Bounds on the lowest ²A₁ and ⁴A₁ levels of LiHeH₂⁴⁺ (triangle with a tail, R = 1.25 bohr)

Three electrons move in the continuum around fixed nuclei: H(1), H(2) and Li form an equilateral triangle of side R, and He is a distance R beyond Li, on the line from the triangle's centre, where R = 1.25. In atomic units Ĥ = h₁ + h₂ + h₃ + 1/r₁₂ + 1/r₁₃ + 1/r₂₃, with h = −∇²/2 − 1/r_H(1) − 1/r_H(2) − 3/r_Li − 2/r_He. Energies omit the nuclear repulsion, 1/1.25 + 2·3/1.25 + 6/1.25 + 2·2/2.415 ≈ 12.056. The point group is C2v, with H(1) at (0, 0.63, −1.13), H(2) at (0, −0.63, −1.13), Li at (0, 0, −0.05) and He at (0, 0, 1.20). In each of the sectors ²A₁ (totally symmetric) and ⁴A₁, the levels are E₀ ≤ E₁ ≤ …, with each multiplet counted once. Enclose E₀.

Bounds are rounded outwards (lower ones and ρ down, upper ones up). Percentage gaps come from the printed numbers.

The simplest bound unites the centres. With the hydrogen-like g_A = −∇²/2 − 7/r_A, h = (1/7)g_H(1) + (1/7)g_H(2) + (3/7)g_Li + (2/7)g_He, so dropping the repulsion and filling each g's shells gives at least −55.125 for doublets (1s² 2s) and −36.75 for quartets (1s 2s 2p). The states of h below −1.16 are counted by the eigenvalues above 1 of its Birman–Schwinger kernel. Expanding that in 2024 Sturmians, with a bound on the rest, shows that eigenvalue number 31 is at most 0.975, so there are only 30: 13×a₁ + 7×b₂ + 7×b₁ + 3×a₂. Gaussian orbitals |i⟩ approximate those, and 6×a₁ + 3×b₂ + 3×b₁ + a₂ more allow for correlation. Bounds on their residuals prove h ≥ Σ eᵢ|i⟩⟨i| − 1.16(1 − P), where P projects on all 43. These are the main ones used below, with their radius about the centre of charge, their mean inverse distance from each kind of centre (which shows where they sit) and their e:

orbital | √⟨r²⟩ | ⟨1/r_H(1)⟩ | ⟨1/r_Li⟩ | ⟨1/r_He⟩ | e
1a₁ | 0.586 | 0.80 | 2.97 | 0.84 | −7.727
2a₁ | 1.27 | 0.56 | 0.98 | 1.98 | −5.043
3a₁ | 1.45 | 1.15 | 1.09 | 0.65 | −4.028
1b₂ | 1.31 | 0.83 | 0.98 | 0.62 | −3.767
1b₁ | 1.3 | 0.64 | 0.99 | 0.68 | −3.587
4a₁ | 1.7 | 0.57 | 0.77 | 0.75 | −2.768
5a₁ | 2.3 | 0.48 | 0.63 | 0.69 | −2.310
6a₁ | 2.1 | 0.52 | 0.59 | 0.48 | −2.182
1a₂ | 2.1 | 0.51 | 0.58 | 0.48 | −2.171

Without repulsion a configuration has its bare energy, the sum of its e. Bazley's projection restores part of the repulsion: by Cauchy–Schwarz, 1/r₁₂ is at least the operator that is (Q r₁₂ Q)⁻¹ on a set Q of orbital pairs and 0 elsewhere. One use of it is to split Ĥ into pairs, as half the sum of hᵢ + hⱼ + 2/rᵢⱼ. Each term is then above −11.245 (³A₁) as a triplet and −12.495 (¹A₁) as a singlet. That gives (3/4)(−11.245 − 12.495) ≥ −17.805 for doublets, which have on average 3/2 pairs of each kind, and (3/2)(−11.245) ≥ −16.868 for quartets, whose three pairs are all triplets. With the three projected repulsions kept together, a state with an electron outside P is only known to lie above the other two electrons' bound plus that electron's −1.16. That is a ceiling on the bounds, at −13.876 − 1.16 = −15.036 for doublets and −11.990 − 1.16 = −13.150 for quartets. With all pairs in Q, the sectors with the lowest bounds are:

sector | lowest configuration | bare | configurations | E₀ ≥
²A₁ | (1a₁)² 2a₁ | −7.727 − 7.727 − 5.043 = −20.497 | 7184 | −17.321
²B₂ | (1a₁)² 1b₂ | −7.727 − 7.727 − 3.767 = −19.221 | 6620 | −16.094
²B₁ | (1a₁)² 1b₁ | −7.727 − 7.727 − 3.587 = −19.041 | 6620 | −15.917
²A₂ | (1a₁)² 1a₂ | −7.727 − 7.727 − 2.171 = −17.625 | 6064 | −15.052
⁴A₁ | 1a₁ 2a₁ 3a₁ | −7.727 − 5.043 − 4.028 = −16.798 | 3193 | −14.795
⁴B₂ | 1a₁ 2a₁ 1b₂ | −7.727 − 5.043 − 3.767 = −16.537 | 3100 | −14.398
⁴B₁ | 1a₁ 2a₁ 1b₁ | −7.727 − 5.043 − 3.587 = −16.357 | 3100 | −14.184
⁴A₂ | 1a₁ 1b₂ 1b₁ | −7.727 − 3.767 − 3.587 = −15.081 | 2948 | −13.214

The next bare energies in ²A₁ are (1a₁)² 3a₁ at −19.482, (1a₁)² 4a₁ at −18.222 and 1a₁ (2a₁)² at −17.813. The next bare energies in ⁴A₁ are 1a₁ 2a₁ 4a₁ at −15.538, 1a₁ 2a₁ 5a₁ at −15.080 and 1a₁ 2a₁ 6a₁ at −14.952. With Q limited to pairs of the lowest orbitals (30 s in all), the ceiling and the first two levels' bounds are:

orbitals | ²A₁ ceiling | E₀ ≥ | E₁ ≥ | ⁴A₁ ceiling | E₀ ≥ | E₁ ≥
2 | −15.244 | −18.113 | −17.636 | −13.219 | −16.088 | −14.828
3 | −15.193 | −17.579 | −16.802 | −13.204 | −14.935 | −14.813
4 | −15.190 | −17.575 | −16.799 | −13.204 | −14.935 | −14.813
6 | −15.176 | −17.557 | −16.644 | −13.204 | −14.932 | −14.355
9 | −15.172 | −17.519 | −16.632 | −13.185 | −14.898 | −14.208
13 | −15.158 | −17.504 | −16.596 | −13.183 | −14.881 | −13.765
30 | −15.144 | −17.477 | −16.569 | −13.176 | −14.862 | −13.683
36 | −15.136 | −17.456 | −16.552 | −13.172 | −14.849 | −13.659
43 | −15.036 | −17.321 | −16.406 | −13.150 | −14.795 | −13.629

For a normalized ψ of K symmetrized correlated Gaussians, λ = ⟨Ĥ⟩ is an upper bound and r = (Ĥ − λ)ψ is the residual. If λ < ρ ≤ E₁, then (Ĥ − E₀)(Ĥ − ρ) ≥ 0, which gives Temple's E₀ ≥ λ − ‖r‖²/(ρ − λ). Even with half its kinetic energy, h is certified to stay above −13.2. So with T the electrons' kinetic energy and any s > 0, Ĥ + c ≥ (T + s)/2 for c = 39.6 + s/2. Dividing the product by Ĥ + c discounts the residual's short wavelengths, and gives the weighted bound E₀ ≥ λ − μ(ρ + c)/(ρ − λ) for a certified μ ≥ 2⟨r|(T + s)⁻¹|r⟩. Both norms are rounded up far enough to cover the rounding of λ.

²A₁ has ρ = −16.406, s = 10 and c = 44.6:

K | λ | ‖r‖² | μ | Temple's bound | weighted bound | seconds
4 | −16.897 | 31.5 | 0.287 | −81.1 | −33.377 | 0.2
8 | −17.031 | 24.8 | 0.180 | −56.8 | −25.151 | 0.5
16 | −17.113 | 18.1 | 0.0859 | −42.8 | −20.539 | 1.3
32 | −17.149 | 13.1 | 0.0337 | −34.8 | −18.428 | 3.9
64 | −17.163 | 6.60 | 0.0107 | −25.89 | −17.562 | 14
128 | −17.167 | 3.77 | 0.00282 | −22.13 | −17.272 | 55
256 | −17.1683 | 1.96 | 0.000558 | −19.74 | −17.1890 | 220

In the last row ρ − λ = 0.7623, so the weighted bound subtracts 0.000558·28.194/0.7623 ≤ 0.0207.

⁴A₁ has ρ = −13.629, s = 10 and c = 44.6:

K | λ | ‖r‖² | μ | Temple's bound | weighted bound | seconds
4 | −14.517 | 24.8 | 0.257 | −42.5 | −23.481 | 0.2
8 | −14.641 | 20.8 | 0.145 | −35.2 | −19.079 | 0.4
16 | −14.716 | 14.2 | 0.0641 | −27.8 | −16.543 | 1.2
32 | −14.744 | 8.74 | 0.0212 | −22.59 | −15.333 | 3.8
64 | −14.753 | 4.94 | 0.00599 | −19.15 | −14.919 | 14
128 | −14.7557 | 2.50 | 0.00140 | −16.98 | −14.7942 | 56
256 | −14.75634 | 1.25 | 0.000311 | −15.87 | −14.76489 | 220

In the last row ρ − λ = 1.12734, so the weighted bound subtracts 0.000311·30.971/1.12734 ≤ 0.00855.

Here are the lower bounds together. In brackets is each one's gap to the best upper bound, relative to the ionization energy (the ion's ground energy, from a separate trial function, less this level's upper bound: −13.754 + 17.168 = 3.414 for ²A₁) and the mean electron repulsion (1.940 for ⁴A₁).

method | ²A₁ | ⁴A₁
united centres | −55.125 (1112%) | −36.75 (1134%)
bare | −20.497 (98%) | −16.798 (105%)
pairs | −17.805 (19%) | −16.868 (109%)
Bazley, 43 orbitals | −17.321 (4.5%) | −14.795 (2.0%)
Temple | −19.74 (75%) | −15.87 (57%)
weighted | −17.1890 (0.61%) | −14.76489 (0.44%)
E₀ ∈ | [−17.1890, −17.1683] | [−14.76489, −14.75634]

⁴A₁ − ²A₁ is in [2.40341, 2.43266], and the first row whose bound on ⁴A₁ proves that order is "bare". Adding at least 12.056 for the centres puts ²A₁ above −5.133, at least 4.089 above separated ground-state Li⁺ + He⁺ + H⁺ + H⁺ (at most −(3 − 5/16)² − 2 ≤ −9.222, by a screened 1s² trial function). Adding at least 12.056 for the centres puts ⁴A₁ above −2.709, at least 4.291 above separated ground-state Li²⁺ + He⁺ + H + H⁺ (−9/2 − 2 − 1/2 = −7). The lowest doublet is ²A₁, as the same methods give ²B₂ ≥ −16.094, ²B₁ ≥ −15.917 and ²A₂ ≥ −15.052. The lowest quartet is ⁴A₁, as the same methods give ⁴B₂ ≥ −14.398, ⁴B₁ ≥ −14.184 and ⁴A₂ ≥ −13.214. The last trial functions have these means, which are not bounds (Σ runs over the electrons or their pairs, and equivalent centres are averaged):

state | kinetic energy | r₁₂ | Σ1/rᵢⱼ | Σ1/r_H(1) | Σ1/r_Li | Σ1/r_He
²A₁ | 9.748 | 1.32 | 3.052 | 2.176 | 6.137 | 3.603
⁴A₁ | 9.469 | 1.86 | 1.940 | 2.450 | 4.817 | 3.407